The one-dimensional soft-Coulomb model of [He–He–H–H–H]³⁺

Four electrons on a continuous line repel by w(r) = 1/√(r² + 1), in atomic units. Fixed nuclei of charges 2, 2, 1, 1 and 1 at x = −3, −1.5, 0, 1.5 and 3 attract each with v(x) = −2/√((x + 3)² + 1) − 2/√((x + 1.5)² + 1) − 1/√(x² + 1) − 1/√((x − 1.5)² + 1) − 1/√((x − 3)² + 1). E is the lowest singlet, and E′ the lowest triplet. Nuclear repulsion is not included.

Bounds, including those on v, orbital energies and Onsager's cost, are rounded outwards (lower ones down, upper ones up). Gaps and the percentage recovered come from the printed numbers.

Cutting the line at ±10 with Neumann conditions can only lower E, and v ≥ −0.780 outside. With one, two, three or four electrons out there, their repulsion dropped and the rest bounded as below, the energy is at least −9.265 − 0.780 = −10.045, −6.951 − 2 × 0.780 = −8.511, −3.824 − 3 × 0.780 = −6.164 or −4 × 0.780 = −3.120. So a lower bound for |x| < 10 holds on the whole line, up to −10.045.

At the nuclei, v(−3) = −2 − 2/√3.25 − 1/√10 − 1/√21.25 − 1/√37 = −3.807, v(−1.5) = −2/√3.25 − 2 − 1/√3.25 − 1/√10 − 1/√21.25 = −4.197, v(0) = −2/√10 − 2/√3.25 − 1 − 1/√3.25 − 1/√10 = −3.613, v(1.5) = −2/√21.25 − 2/√10 − 1/√3.25 − 1 − 1/√3.25 = −3.176 and v(3) = −2/√37 − 2/√21.25 − 1/√10 − 1/√3.25 − 1 = −2.634. Inside the cuts, orbitals 1 to 4 have energies of at least −3.824, −3.227, −2.787, −2.345. Dropping w gives E ≥ −2 × 3.824 − 2 × 3.227 = −14.102.

Onsager: w is positive definite, so the four electrons with countercharges 1, 1.1, 0.8, 0.7 and 0.3 at −3, −1.5, 0, 1.5 and 3 have energy ≥ 0, self-terms included. In place of their repulsion, v becomes −1/√((x + 3)² + 1) − 0.9/√((x + 1.5)² + 1) − 0.2/√(x² + 1) − 0.3/√((x − 1.5)² + 1) − 0.7/√((x − 3)² + 1), at a cost of ½(4 + 1² + 1.1² + 0.8² + 0.7² + 0.3²)w(0) + 2.75w(1.5) + 1.81w(3) + 1.03w(4.5) + 0.3w(6) ≤ 6.086. The new levels inside the cuts give E ≥ −2 × 1.587 − 2 × 1.213 − 6.086 = −11.686, recovering 79% of w's effect (about 3.04).

A preliminary trial state gives E ≤ −11.06. Bazley's inequality w ≥ P[P(w + c)⁻¹P]⁻¹P − c holds for any projection P and shift c > 0. If P keeps the orbital products with energy under the cutoff −11.06 + 6c, all others stay at or above −11.06, and a finite matrix gives the bound. Projected singly, the pairs in the orbitals (1,1,2,2), even or odd under exchange, would trade means for harmonic means:
pair | number | ⟨w⟩ | 1/⟨1/(w + 0.1)⟩ − 0.1
(1,1) even | 1 | 0.734 | 0.672
(1,2) odd | 3 | 0.567 − 0.108 ≈ 0.459 | 0.416
(1,2) even | 1 | 0.567 + 0.108 ≈ 0.675 | 0.592
(2,2) even | 1 | 0.568 | 0.457
First order is about −14.102 + 0.734 + 3 × 0.459 + 0.675 + 0.568 ≈ −10.748. The cutoff −10.46 keeps 91 singlets and gives −11.072. The best trial state's main configurations in the first eight orbitals have these uncertified weights.
orbitals | energy | in that matrix's lowest state | in the best trial state
(1,1,2,2) | −2 × 3.824 − 2 × 3.227 = −14.102 | 0.6010 | 0.5971
(1,1,2,3) | −2 × 3.824 − 3.227 − 2.787 = −13.662 | 0.1813 | 0.1824
(1,1,2,4) | −2 × 3.824 − 3.227 − 2.345 = −13.220 | 0.1391 | 0.1397
(1,2,2,3) | −3.824 − 2 × 3.227 − 2.787 = −13.065 | 0.0509 | 0.0509
(1,2,3,3) | −3.824 − 3.227 − 2 × 2.787 = −12.625 | 0.0070 | 0.0074
(1,1,3,3) | −2 × 3.824 − 2 × 2.787 = −13.222 | 0.0052 | 0.0051
(1,2,3,4) | −3.824 − 3.227 − 2.787 − 2.345 = −12.183 | 0.0022 | 0.0024
all others | – | 0.0133 | 0.0150

Rayleigh–Ritz with walls at ±10 gives upper bounds, and gaps are relative to w's effect, 3.04.
c | cutoff | Neumann states | lower | upper | gap | time
0.1 | −10.46 | 91 | −11.072 | −11.060 | 0.39% | 60 ms
0.3 | −9.26 | 256 | −11.0655 | −11.0617 | 0.13% | 0.10 s
0.7 | −6.86 | 1254 | −11.06294 | −11.06222 | 0.024% | 0.86 s
At the fixed cutoff −9.26, c = 0.015 gives −11.0677, c = 0.15 gives −11.0663, c = 0.3 gives −11.0655 and c = 0.33 gives only the omitted states' −9.26 − 6 × 0.33 = −11.24. Altogether −11.06294 ≤ E ≤ −11.06222.

The same method encloses the other state.
state | bound without w (inside the cuts) | main orbitals and weight | lower | upper | minus E
lowest triplet | −13.662 | (1,1,2,3), 73% | −10.8789 | −10.8771 | [0.18332, 0.18584]

Moving the five nuclei gives:
spacings | nuclear repulsion | that plus E | E′ − E
0.5, 0.5, 0.5, 0.5 | 8w(0.5) + 5w(1) + 4w(1.5) + 2w(2) = 13.8042 | [−0.8769, −0.8749] | [0.6579, 0.6620]
1, 1, 1, 1 | 8w(1) + 5w(2) + 4w(3) + 2w(4) = 9.6429 | [−3.0679, −3.0667] | [0.4015, 0.4052]
1.5, 1.5, 1.5, 1.5 | 8w(1.5) + 5w(3) + 4w(4.5) + 2w(6) = 7.2152602 | [−3.84768, −3.84695] | [0.18332, 0.18584]
2, 2, 2, 2 | 8w(2) + 5w(4) + 4w(6) + 2w(8) = 5.6961 | [−4.1231, −4.1203] | [0.0683, 0.0744]
3, 3, 3, 3 | 8w(3) + 5w(6) + 4w(9) + 2w(12) = 3.9596 | [−4.2232, −4.2192] | [0.0014, 0.0111]
The total falls at each step outwards.